Building a superpotential for the Morse potential in two dimensions, one function at a time

In the continuum in two dimensions, H = −∇² + V(r) (ħ = 1, mass ½), with V(r) = 80(2e^(−2r) − 2e^(−r)). Bound the lowest level E with m = 0 and with |m| = 2 by factorizing H. Errors are relative to the binding energy.

Bounds are rounded outwards (lower ones down, upper ones up). Errors come from the printed numbers, unless stated otherwise.

For m = 0 and any φ(r), let A = d/dr − 1/(2r) + φ. On reduced radial functions H = A†A + L, where L = V + φ′ + φ/r − φ², so E ≥ inf L (Barta), as A†A ≥ 0. If the solution of Au = 0 has a finite norm and energy, it gives the upper bound ⟨L⟩. Maximizing inf L is a convex problem. Of 27 candidate terms, each step adds the one that does best and can be rounded and proved in interval arithmetic, with near ties going to the shorter formula. A few of the others, picked by rank, are compared with it, using unrounded and uncertified optima. The tables give each step's bounds, L at a few radii, and the time to round and prove the lower bound. Errors are measured from the middle of the node count's interval.

1. Alone, r/√(4 + r²) leaves an error of 11%. Using r/(4 + r²) instead would make it about the same, and using r e^(−0.25r²) instead would make it 1.1 times as large. With φ = 4r/√(4 + r²), L = 8/√(4 + r²) − 16r²/(4 + r²) − 4r²/(4 + r²)^(3/2) − 160e^(−r) + 160e^(−2r) ≥ −38.4, tightest at r ≈ 0.77. Here u = √r exp(−4√(4 + r²)).
2. Adding r e^(−4r²) removes 69% of the error. That gain would be 82% as large with r e^(−2r), under 1% with 1/√r and under 1% with a constant. With φ = 3.6r/√(4 + r²) − 7.7r e^(−4r²), L = 7.2/√(4 + r²) − 12.96r²/(4 + r²) − 3.6r²/(4 + r²)^(3/2) − 160e^(−r) + 160e^(−2r) − 15.4e^(−4r²) + 61.6r²e^(−4r²) + 55.44r²e^(−4r²)/√(4 + r²) − 59.29r²e^(−8r²) ≥ −35.8, tightest at r ≈ 0.37 and 0.93. Here u = √r exp(−3.6√(4 + r²) − 0.9625e^(−4r²)).
3. Adding r e^(−2r) removes 57% of the error. That gain would be 95% as large with r/√(0.04 + r²), under 1% with 1/√r and under 1% with a constant. With φ = 5.9r/√(4 + r²) − 4r e^(−4r²) − 6r e^(−2r), L = 11.8/√(4 + r²) − 34.81r²/(4 + r²) − 5.9r²/(4 + r²)^(3/2) − 160e^(−r) + 148e^(−2r) + 12r e^(−2r) + 70.8r²e^(−2r)/√(4 + r²) − 36r²e^(−4r) − 8e^(−4r²) + 32r²e^(−4r²) + 47.2r²e^(−4r²)/√(4 + r²) − 48r²e^(−2r(1 + 2r)) − 16r²e^(−8r²) ≥ −35.12, tightest at r ≈ 0.44 and 0.95.
4. Adding r/(1 + r²) removes 81% of the error. That gain would be 88% as large with r/√(0.25 + r²). With φ = −0.5r/√(4 + r²) + 2.2r e^(−4r²) − 31.78r e^(−2r) + 12.476r/(1 + r²), φ′ = −2/(4 + r²)^(3/2) + 2.2(1 − 8r²)e^(−4r²) + 31.78(2r − 1)e^(−2r) − 12.476(1 + r)(r − 1)/(1 + r²)² and L ≥ −34.711, tightest at r ≈ 0, 0.57 and 1.1.
5. Adding r/√(0.04 + r²) removes 83% of the error. That gain would be 89% as large with r e^(−r). With φ = 8.8r/√(4 + r²) + 0.03r e^(−4r²) − 7.25r e^(−2r) + 3.69r/(1 + r²) − 3.0622r/√(0.04 + r²), φ′ = 35.2/(4 + r²)^(3/2) + 0.03(1 − 8r²)e^(−4r²) + 7.25(2r − 1)e^(−2r) − 3.69(1 + r)(r − 1)/(1 + r²)² − 15.311/(1 + 25r²)^(3/2) and L ≥ −34.631, tightest at r ≈ 0.57 and 1.1.

A validated node count gives −34.6148284 < E < −34.6148282.
step | lower | error | upper | error | L(0.1) | L(0.48) | L(0.77) | L(1.1) | L(2) | time
1 | −38.4 | 11% | −32.8 | 5.2% | −9.8 | −34.8 | −38.4 | −36.1 | −24.6 | 20 ms
2 | −35.8 | 3.4% | −34.32 | 0.85% | −24.7 | −35.2 | −35.2 | −35.1 | −23.3 | 60 ms
3 | −35.12 | 1.5% | −34.571 | 0.13% | −24.45 | −35.04 | −34.91 | −34.90 | −30.99 | 0.1 s
4 | −34.711 | 0.28% | u ∉ L² | – | −33.985 | −34.700 | −34.663 | −34.710 | −28.89 | 0.2 s
5 | −34.631 | 0.047% | −34.614749 | 0.00023% | −34.379 | −34.625 | −34.625 | −34.630 | −34.271 | 0.3 s

Refitting without one term multiplies the final unrounded error by 5.6 (r/√(4 + r²)), 1.0 (r e^(−4r²)), 19 (r e^(−2r)), 32 (r/(1 + r²)) and 6.3 (r/√(0.04 + r²)).

For |m| = 2, L = V + φ′ + 5φ/r − φ².

1. Alone, r e^(−0.04r²) leaves an error of 3.6%. Using r e^(−0.2r) instead would make it 1.2 times as large, and using r/√(4 + r²) instead would make it 1.4 times as large. With φ = 2.64r e^(−0.04r²), L = 15.84e^(−0.04r²) − 0.2112r²e^(−0.04r²) − 6.9696r²e^(−0.08r²) − 160e^(−r) + 160e^(−2r) ≥ −28.73, tightest at r ≈ 0.91 and 3.3.
2. Adding r e^(−4r²) removes 49% of the error. That gain would be 39% as large with r e^(−5r). With φ = 2.61r e^(−0.04r²) − 3.3r e^(−4r²), L = 15.66e^(−0.04r²) − 0.2088r²e^(−0.04r²) − 6.8121r²e^(−0.08r²) − 160e^(−r) + 160e^(−2r) − 19.8e^(−4r²) + 26.4r²e^(−4r²) + 17.226r²e^(−4.04r²) − 10.89r²e^(−8r²) ≥ −28.24, tightest at r ≈ 0.97.
3. Adding r/(25 + r²) removes 22% of the error. That gain would be 85% as large with r/√(25 + r²). With φ = 5r e^(−0.04r²) − 3.5r e^(−4r²) − 57r/(25 + r²), φ′ = (5 − 0.4r²)e^(−0.04r²) + (28r² − 3.5)e^(−4r²) + 57(5 + r)(r − 5)/(25 + r²)² and L ≥ −28.13, tightest at r ≈ 1.0.

A validated node count gives −27.739 < E < −27.738.
step | lower | error | upper | error | L(0.4) | L(0.74) | L(1) | L(1.4) | L(2) | time
1 | −28.73 | 3.6% | u ∉ L² | – | −20.75 | −28.19 | −28.62 | −27.14 | −26.19 | 30 ms
2 | −28.24 | 1.8% | u ∉ L² | – | −28.16 | −27.92 | −28.23 | −27.01 | −25.88 | 80 ms
3 | −28.13 | 1.4% | u ∉ L² | – | −28.01 | −27.52 | −28.11 | −27.40 | −26.84 | 0.1 s